How small can At⁷³⁺ be?

At⁷³⁺ (magnesium-like astatine) has 12 electrons and a fixed nucleus, with H = Σᵢ(−½∇ᵢ² − 85/rᵢ) + W (continuum, nonrelativistic, atomic units), where W sums 1/rᵢⱼ over 66 pairs. What do bounds on energies prove about ⟨Σrᵢ⟩, ⟨Σrᵢ²⟩ and ⟨Σ1/rᵢ²⟩ in an exact ground state, of energy E?

Bounds are rounded outwards (lower ones down, upper ones up), as are the two percentages that pin ⟨Σ1/rᵢ²⟩. The gap and percentages come from the printed numbers.

The Hartree–Fock determinant [Ne] 3s² ¹S gives E ≤ −14375. So for an observable A and any number t, a lower bound L on H + tA gives, in the ground state, t⟨A⟩ ≥ L − E ≥ L + 14375. Smearing the 12 electrons to Gaussians of width s lowers their repulsion, and their difference from a screening charge (charges q shaped like exp(−r²/a²)) has a positive Coulomb energy. Dropping that square gives Onsager's inequality W ≥ Σᵢu(rᵢ) − D, with u(r) = maxₛ[Σq erf(r/√(a² + s²))/r − 1/(√(2π)s)] and D = ΣΣqq′/√(π(a² + a′²)). That leaves independent electrons, whose lowest levels we add up. At t = 0, (q, a) = (1.8, 0.018), (6.5, 0.053), (3.6, 0.13) gives D ≤ 909.27 (the unrounded sum of self-energies near 71.8, 318, 39.8 and cross terms near 236, 55.7, 188). At a few radii, with one term for each Gaussian and the smeared electron's self-energy last, adding the terms as rounded:

r | best s | u(r) | screened charge 85 − ru
0.01 | 0.013 | 86 + 133 + 31 − 31 = 219 | 82.8
0.02 | 0.015 | 70 + 128 + 31 − 27 = 202 | 81.0
0.05 | 0.025 | 35.2 + 100.4 + 29.3 − 16.0 = 148.9 | 77.6
0.1 | 0.046 | 17.9 + 62.1 + 25.0 − 8.7 = 96.3 | 75.4
0.2 | 0.096 | 9.0 + 32.2 + 16.6 − 4.2 = 53.6 | 74.3
0.5 | 0.26 | 3.58 + 12.90 + 7.09 − 1.53 = 22.04 | 74.0

Lower bounds on the filled levels of −½∇² − 85/r + u are 1s² −3407.75, 2s² −775.74, 2p⁶ −762.23, 3s² −328.73, so E ≥ −13597.82 − 909.27 ≥ −14508. That gap, 133 or 0.93% of the upper bound's size, gets divided by t, so t can't be small, while a large t distorts the atom.

The virial theorem puts the kinetic energy at T ≤ 14508. Hardy's inequality gives ⟨Σ1/rᵢ²⟩ ≤ 8T ≤ 116064. Filling oscillator shells, 2 × 1.5 + 6 × 2.5 + 4 × 3.5 = 32, gives ⟨Σrᵢ²⟩ ≥ 32²/2T ≥ 0.035. Filling hydrogenic ones gives ⟨Σ1/rᵢ⟩ ≤ 2√((2/2 + 8/8 + 2/18)T) ≤ 351, so ⟨Σrᵢ⟩ ≥ 12²/351 ≥ 0.410. Adding tA to the one-electron potential, and refitting the screening, gives, around the best t:

A | t | L | ⟨A⟩
Σ1/rᵢ² | −0.015 | −15092 | ≤ 47800
Σ1/rᵢ² | −0.03 | −15771 | ≤ 46534
Σ1/rᵢ² | −0.07 | −18363 | ≤ 56972
Σ1/rᵢ² | 0.015 | −13996 | ≥ 25266
Σ1/rᵢ² | 0.03 | −13549 | ≥ 27533
Σ1/rᵢ² | 0.07 | −12564 | ≥ 25871
Σrᵢ | 1000 | −13691 | ≥ 0.684
Σrᵢ | 2000 | −12946 | ≥ 0.714
Σrᵢ | 5000 | −10873 | ≥ 0.700
Σrᵢ² | 7000 | −13987 | ≥ 0.055
Σrᵢ² | 15000 | −13514 | ≥ 0.057
Σrᵢ² | 30000 | −12743 | ≥ 0.054

With the term 15000r², (q, a) = (1.7, 0.017), (6.7, 0.051), (3.6, 0.092) gives D ≤ 1046.79 and, per electron, the lower bounds 1s² −3383.26, 2p⁶ −688.08, 2s² −679.73, 3d² −106.29, so H + tA ≥ −12467.04 − 1046.79 ≥ −13514. Hence ⟨Σrᵢ²⟩ ≥ (−13514 + 14375)/15000 ≥ 0.057. Compared with t = 0, this filling has 2 more in 3d, with 2 fewer in 3s.

With the term 2000r, (q, a) = (1.6, 0.017), (5.6, 0.047), (4.7, 0.09) gives D ≤ 1011.62 and, per electron, the lower bounds 1s² −3358.38, 2p⁶ −634.96, 2s² −626.83, 3d² −76.85, so H + tA ≥ −11933.88 − 1011.62 ≥ −12946. Hence ⟨Σrᵢ⟩ ≥ (−12946 + 14375)/2000 ≥ 0.714.

The term −0.03/r² lowers the effective l of s states to √(¼ − 0.06) − ½ = −0.064. Then (q, a) = (1.8, 0.016), (6.6, 0.051), (3.6, 0.13) gives D ≤ 959.91 and, per electron, the lower bounds 1s² −3905.54, 2s² −829.13, 2p⁶ −775.80, 3s² −343.01, so H + tA ≥ −14810.16 − 959.91 ≥ −15771. Hence ⟨Σ1/rᵢ²⟩ ≤ (−15771 + 14375)/(−0.03) ≤ 46534.

For comparison, per electron in the determinant's (not canonical) orbitals:

subshell | ⟨1/r²⟩ | ⟨r⟩ | ⟨r²⟩
1s | 14304 | 0.0178 | 0.000423
2s | 1658 | 0.0736 | 0.00632
2p | 550 | 0.0621 | 0.00464
3s | 454 | 0.171 | 0.0333
sum over all 12 | 36132 | 0.897 | 0.108

So ⟨Σ1/rᵢ²⟩, of which 1s supplies 79%, is pinned between 76% and 129% of the determinant's value. The bound on ⟨Σrᵢ⟩ reaches 80% (from T alone, 46%), and that on ⟨Σrᵢ²⟩, of which 3s supplies 62%, reaches 53% (from T alone, 32%). Neither gets an upper bound, since for t < 0 the energy is unbounded below.